Critical couplings of the tail 1/r⁴ with interior r, from Birman–Schwinger traces

In the continuum in three dimensions, H = −∇² − g v(r) (ħ = 1, mass ½), with v(r) = r for r < 1 and v(r) = 1/r⁴ beyond. Bound states with ℓ = 0 appear at couplings g₁ < g₂ < …. Bound the first two from the sums Tₙ = Σⱼ gⱼ⁻ⁿ, then repeat for ℓ = 1 and for ℓ = 2.

Bounds are rounded outwards (lower ones down, upper ones up). Percentages come from the printed numbers.

At zero energy and r < 1 the radial function is f, with f″ + 2f′/r = −g v f and f(0) = 1, and for r > 1 the decaying radial function is h/r, with h″ = −g v h and h(∞) = 1. They match when the Jost function D(g) = f h + (f′h − f h′), at r = 1, vanishes. In f = Σ(−g)ⁿfₙ and h = Σ(−g)ⁿhₙ, each order multiplies by v and then turns r^p into r^(p+2)/((p + 2)(p + 3)) inside, and r^(−p) into r^(2−p)/((p − 2)(p − 1)) outside. With D = Σ(−g)ⁿdₙ:

f₁ = r³/12 and h₁ = 1/(6r²), so at r = 1, f₁ = 1/12, f₁′ = 1/4, h₁′ = −1/3
d₁ = 1/3 + 1/2 = 5/6 ≈ 0.8333333
f₂ = r⁶/504 and h₂ = 1/(120r⁴), so at r = 1, f₂ = 1/504, f₂′ = 1/84, h₂′ = −1/30
d₂ = 1/72 + 1/12 + 1/24 = 5/36 ≈ 0.1388889
f₃ = r⁹/45360 and h₃ = 1/(5040r⁶), so at r = 1, f₃ = 1/45360, f₃′ = 1/5040, h₃′ = −1/840
d₃ = 1/4536 + 1/336 + 1/180 + 1/720 = 23/2268 ≈ 0.01014109
d₄ = 13/31104, d₅ = 32941/2971987200

Decimals are shown rounded, and later steps use unrounded values. D is the determinant Π(1 − g/gⱼ) of a positive kernel, so T₁ = d₁, T₂ = d₁T₁ − 2d₂, and so on by Newton's identities:

T₂ = 25/36 − 5/18 = 5/12 ≈ 0.41666667
T₃ = 25/72 − 25/216 + 23/756 = 11/42 ≈ 0.26190476
T₄ = 55/252 − 25/432 + 115/13608 − 13/7776 = 337/2016 ≈ 0.16716270
T₅ ≈ 0.10685917

Positivity means Tₙ^(−1/n) < g₁ < Tₙ₋₁/Tₙ. By Bonferroni's inequalities, the first zero of D cut off at order n is a lower bound for odd n and an upper one for even n. A validated node count gives 1.56401174 < g₁ < 1.56401175, and brackets give each printed bound's relative error, from the middle of that interval.

n | Tₙ^(−1/n) | Tₙ₋₁/Tₙ | zero at order n
1 | 1.20 (23%) | none | 1.20 (23%)
2 | 1.549 (0.96%) | 2.00 (28%) | 1.659 (6.1%)
3 | 1.5629 (0.071%) | 1.591 (1.7%) | 1.5589 (0.33%)
4 | 1.563922 (0.0057%) | 1.5668 (0.18%) | 1.56423 (0.014%)
5 | 1.5640032 (0.00055%) | 1.56433 (0.020%) | 1.5640054 (0.00041%)

Four traces also define a 2×2 Ritz problem, (T₁ − gT₂)(T₃ − gT₄) = (T₂ − gT₃)², or g² − (5110/179)g + 7560/179 = 0. Its roots G₁ ≈ 1.56528 and G₂ ≈ 26.982 give g₁ ≤ 1.5653, 2.2 times closer than T₃/T₄, and g₂ ≤ 27.0. Taking G₂⁻⁴ ≈ 1.89×10⁻⁶ out of T₄ gives g₁ ≥ 1.563926, barely above 1.563922. Taking G₁⁻² ≈ 0.40815 out of T₂ gives g₂ ≥ 10.8, which is 16% below the node count's g₂ ≈ 12.838.

For ℓ = 1, the divisors are (p + 2)(p + 5) and (p − 2)(p + 1), and D = f h + (f′h − f h′)/3:
f₁ = r³/18 and h₁ = 1/(10r²), so at r = 1, f₁ = 1/18, f₁′ = 1/6, h₁′ = −1/5
d₁ = 1/9 + 1/6 = 5/18 ≈ 0.2777778
f₂ = r⁶/972 and h₂ = 1/(280r⁴), so at r = 1, f₂ = 1/972, f₂′ = 1/162, h₂′ = −1/70
d₂ = 1/324 + 2/135 + 1/120 = 17/648 ≈ 0.02623457
f₃ = r⁹/104976 and h₃ = 1/(15120r⁶), so at r = 1, f₃ = 1/104976, f₃′ = 1/11664, h₃′ = −1/2520
d₃ = 1/26244 + 11/29160 + 1/1512 + 1/5040 = 937/734832 ≈ 0.001275121
d₄ = 2015/52907904
T₂ = 25/324 − 17/324 = 2/81 ≈ 0.02469136
T₃ = 5/729 − 85/11664 + 937/244944 = 52/15309 ≈ 0.003396695
T₄ = 130/137781 − 17/26244 + 4685/13226976 − 2015/13226976 = 1097/2204496 ≈ 0.0004976194
Then g² − (407673/5620)g + 625968/1405 = 0, so 6.6955 ≤ g₁ ≤ 6.775 and, from T₂, 18.5 ≤ g₂ ≤ 65.8.

For ℓ = 2, the divisors are (p + 2)(p + 7) and (p − 2)(p + 3), and D = f h + (f′h − f h′)/5:
f₁ = r³/24 and h₁ = 1/(14r²), so at r = 1, f₁ = 1/24, f₁′ = 1/8, h₁′ = −1/7
d₁ = 1/15 + 1/10 = 1/6 ≈ 0.1666667
f₂ = r⁶/1584 and h₂ = 1/(504r⁴), so at r = 1, f₂ = 1/1584, f₂′ = 1/264, h₂′ = −1/126
d₂ = 1/720 + 1/168 + 1/280 = 11/1008 ≈ 0.01091270
f₃ = r⁹/199584 and h₃ = 1/(33264r⁶), so at r = 1, f₃ = 1/199584, f₃′ = 1/22176, h₃′ = −1/5544
d₃ = 1/71280 + 13/110880 + 1/5040 + 1/15120 = 79/199584 ≈ 0.0003958233
d₄ = 155/16765056
T₂ = 1/36 − 11/504 = 1/168 ≈ 0.005952381
T₃ = 1/1008 − 11/6048 + 79/66528 = 1/2772 ≈ 0.0003607504
T₄ = 1/16632 − 11/169344 + 79/1197504 − 155/4191264 = 5/206976 ≈ 0.00002415739
Then g² − (6468/47)g + 85008/47 = 0, so 14.264 ≤ g₁ ≤ 14.72 and, from T₃, 27.7 ≤ g₂ ≤ 123.0.

In these two cases node counts give g₁ ≈ 6.7054 and 14.337, and g₂ ≈ 24.614 and 39.123, so g₂/g₁ goes from 8.21 to 3.67 and 2.73. Bargmann's 1/T₁ now falls short of g₁ by 46% and 58%, and T₂^(−1/2) by 5.1% and 9.6%. These intervals don't order the second ℓ = 0 level and the first ℓ = 2 level, which the node count puts at g ≈ 12.838 and 14.337.